The lowest S° level of three bosons on a centre of charge 4: Temple's bound with correlated Gaussians

Three identical spinless bosons of unit mass and charge −1 move around a fixed charge Z = 4. In the continuum and in atomic units, H = Σᵢ(pᵢ²/2 − 4/rᵢ) + Σᵢ<ⱼ 1/rᵢⱼ. The sector S° has L = 0 and odd parity, with multiplets at E₁ ≤ E₂ ≤ …. Enclose E₁.

Bounds and ranges are rounded outwards (lower ends down, upper ends up), with c and η rounded up, and ρ − U and ρ − E₁ down. The tables' gaps and shares come from the printed numbers.

Without repulsion S° begins with 2p3p4p and 2p3d4d at −3.3889. With hydrogenic orbitals of charge ζ, the repulsion in 2p3p4p S° is, in Slater integrals, F⁰(2p,3p) − F²(2p,3p)/5 − G⁰(2p,3p) + G²(2p,3p)/5 + F⁰(2p,4p) − F²(2p,4p)/5 − G⁰(2p,4p) + G²(2p,4p)/5 + F⁰(3p,4p) − F²(3p,4p)/5 − G⁰(3p,4p) + G²(3p,4p)/5 ≈ (0.09394 − 2022/390625 − 0.009909 + 0.002265 + 1457/26244 − 13/6561 − 560/177147 + 8.008×10⁻⁴ + 0.04749 − 0.003290 − 0.004428 + 0.001061)ζ ≤ 0.1732ζ. So E₁ ≤ (61/288)(ζ² − 8ζ) + 0.1732ζ, or −2.731 at ζ = 3.59. Temple's inequality needs a proved ρ ≤ E₂ above the trial energy U, and −3.3889 falls 0.66 short of this one. Bazley's inequality 1/r₁₂ ≥ P(P r₁₂ P)⁻¹P gives solvable Hamiltonians below H, where P projects on pairs from a set of hydrogenic and compact Slater-type orbitals. All omitted orbitals of each l are lowered to the first of them (marked ≥) and feel no repulsion, so the lowest state that uses one is infinitely degenerate, and caps every bound.
orbitals | states | cap (core + omitted orbitals) | E₁ ≥ | E₂ ≥
no repulsion | – | – | −3.3889 | −3.3889
2p–4p, 3d–4d | 4 | 2p + ≥4f, ≥4f at −3.0000 | −3.0000 | −3.0000
2p–6p, 3d–6d, 4f | 46 | Pᵉ + ≥7p at −2.7550 | −2.7819 | −2.7550
2p–8p, 3d–7d, 4f + 2 compact | 146 | Pᵉ + ≥9p at −2.6877 | −2.7787 | −2.7086
2p–8p, 3d–7d, 4f–5f + 9 compact | 424 | Pᵉ + ≥9p at −2.6833 | −2.7726 | −2.6985
2p–9p, 3d–8d, 4f–5f + 25 compact | 1952 | Pᵉ + ≥10p at −2.6641 | −2.7720 | −2.6973
We take ρ = −2.6973.

Let ψ be a normalized sum of Gaussians exp(−Σ aᵢⱼ rᵢ·rⱼ) times u·(v × w), with u, v and w linear in the rᵢ, projected on S°. Put U = ⟨H⟩, R = (H − U)ψ and σ = ‖R‖. No spectrum lies between E₁ and ρ, so ⟨(H − E₁)(H − ρ)⟩ ≥ 0, which is Temple's E₁ ≥ U − σ²/(ρ − U). Gaussians lack cusps, so it can pay to discount R at high momenta. Inserting a weight 1/(H + c) > 0 replaces σ² by (ρ + c)⟨R,(H + c)⁻¹R⟩. Split H into kinetic and potential energy, T + V. In this sector H ≥ −2.772, so a dilation gives 0.86T + V ≥ −2.772/0.86. Hence H + c ≥ 0.14(T + 0.4) for c = 3.28 ≥ 0.14 × 0.4 + 2.772/0.86. As (ρ + c)/0.14 ≤ 4.17, the weighted bound is E₁ ≥ U − 4.17η/(ρ − U), for any η ≥ ⟨R,(T + 0.4)⁻¹R⟩. In ball arithmetic, with gaps relative to a binding energy of about 0.188:
Gaussians | U | ρ − U | σ² | Temple | η | weighted | its gap | seconds
1 | −2.58 | not positive | 1.22 | no bound | 0.154 | no bound | – | 0.03
5 | −2.7676 | 0.0703 | 0.0910 | −4.07 | 0.00177 | −2.873 | 56% | 0.2
20 | −2.77152 | 0.0742 | 0.0199 | −3.040 | 2.49×10⁻⁴ | −2.7856 | 7.5% | 1.4
60 | −2.771834 | 0.0745 | 0.00244 | −2.8046 | 1.33×10⁻⁵ | −2.772579 | 0.40% | 4.3
150 | −2.77184766 | 0.0745 | 2.13×10⁻⁴ | −2.77471 | 6.14×10⁻⁷ | −2.7718821 | 0.018% | 17
350 | −2.771848233 | 0.0745 | 2.12×10⁻⁵ | −2.772133 | 6.55×10⁻⁸ | −2.77185190 | 0.0020% | 78

To get η, use 1/(T + 0.4) ≤ 2.61 Σ t·exp(−tT) over t = 1, 0.1, …. For three of the bases, here is ⟨R,exp(−tT)R⟩ with its rounded share of the sum. At all smaller t it's replaced by σ².
t | five Gaussians | 60 Gaussians | 350 Gaussians
1 | 1.53×10⁻⁴ (23%) | 8.97×10⁻⁷ (18%) | 3.27×10⁻⁹ (13%)
0.1 | 0.00283 (42%) | 1.97×10⁻⁵ (39%) | 1.12×10⁻⁷ (45%)
0.01 | 0.0164 (24%) | 1.39×10⁻⁴ (27%) | 7.56×10⁻⁷ (30%)
0.001 | 0.0672 (9.9%) | 5.61×10⁻⁴ (11%) | 2.17×10⁻⁶ (8.7%)
10⁻⁴ | – | – | 6.34×10⁻⁶ (2.5%)
the rest | 0.0910 (1.5%) | 0.00244 (5.3%) | 2.12×10⁻⁵ (0.94%)

The last bound loses 4.17 × 6.55×10⁻⁸/0.0745 = 3.67×10⁻⁶, where Temple's loses 2.12×10⁻⁵/0.0745 = 2.85×10⁻⁴. Down the ladder the residual's effective kinetic energy σ²/η runs 7.9, 51, 80, 180, 350, 320, against ⟨T⟩ ≈ 2.77. The earlier U lie 1.2, 2.4, 1.3, 1.1 and 0.93 times their η above the last U, whereas the bound has to allow for an error of 56.0η. The weighted bound first beats the comparison's −2.7720 at 150 Gaussians. With ρ = −3.3889 or −3.0000 there would be no bound. Choosing the share of T and c afresh, the last gap would be 0.0075% with ρ = −2.7550, 0.0023% with ρ = −2.7086, 0.0020% with ρ = −2.6985 and 0.0019% if ρ reached −2.6969, a separate upper bound on E₂.

Thus −2.77185190 ≤ E₁ ≤ −2.771848233, with the lower bound from the weighted column at 350 Gaussians. Only a core of unnatural parity couples with a free boson to S°. The S° continuum starts at the lowest Pᵉ level of two bosons, which a separate calculation puts in [−2.5839943, −2.5839941]. So E₁ is bound by 0.1878539 to 0.1878578. By Eckart, at most (U − E₁)/(ρ − E₁) ≤ 3.67×10⁻⁶/0.0745 ≤ 5.0×10⁻⁵ of ψ's weight is in other levels. Uncertified, ψ has ⟨rᵢ⟩ = 4.304, ⟨rᵢⱼ⟩ = 7.191, ⟨1/rᵢ⟩ = 0.50736 and ⟨1/rᵢⱼ⟩ = 0.1815, so ⟨V⟩ = −12 × 0.50736 + 3 × 0.1815 ≈ −5.544.

The same method at other charges:
Z | ρ without repulsion | ρ with Bazley's | Gaussians | U | η | weighted
6 | −7.625 | −6.531 | 350 | −6.663866202 | 9.27×10⁻⁸ | −6.66387520
10 | −21.181 | −19.287 | 350 | −19.53247365 | 1.75×10⁻⁷ | −19.5324939
18 | −68.625 | −65.136 | 350 | −65.60384054 | 8.74×10⁻⁷ | −65.604062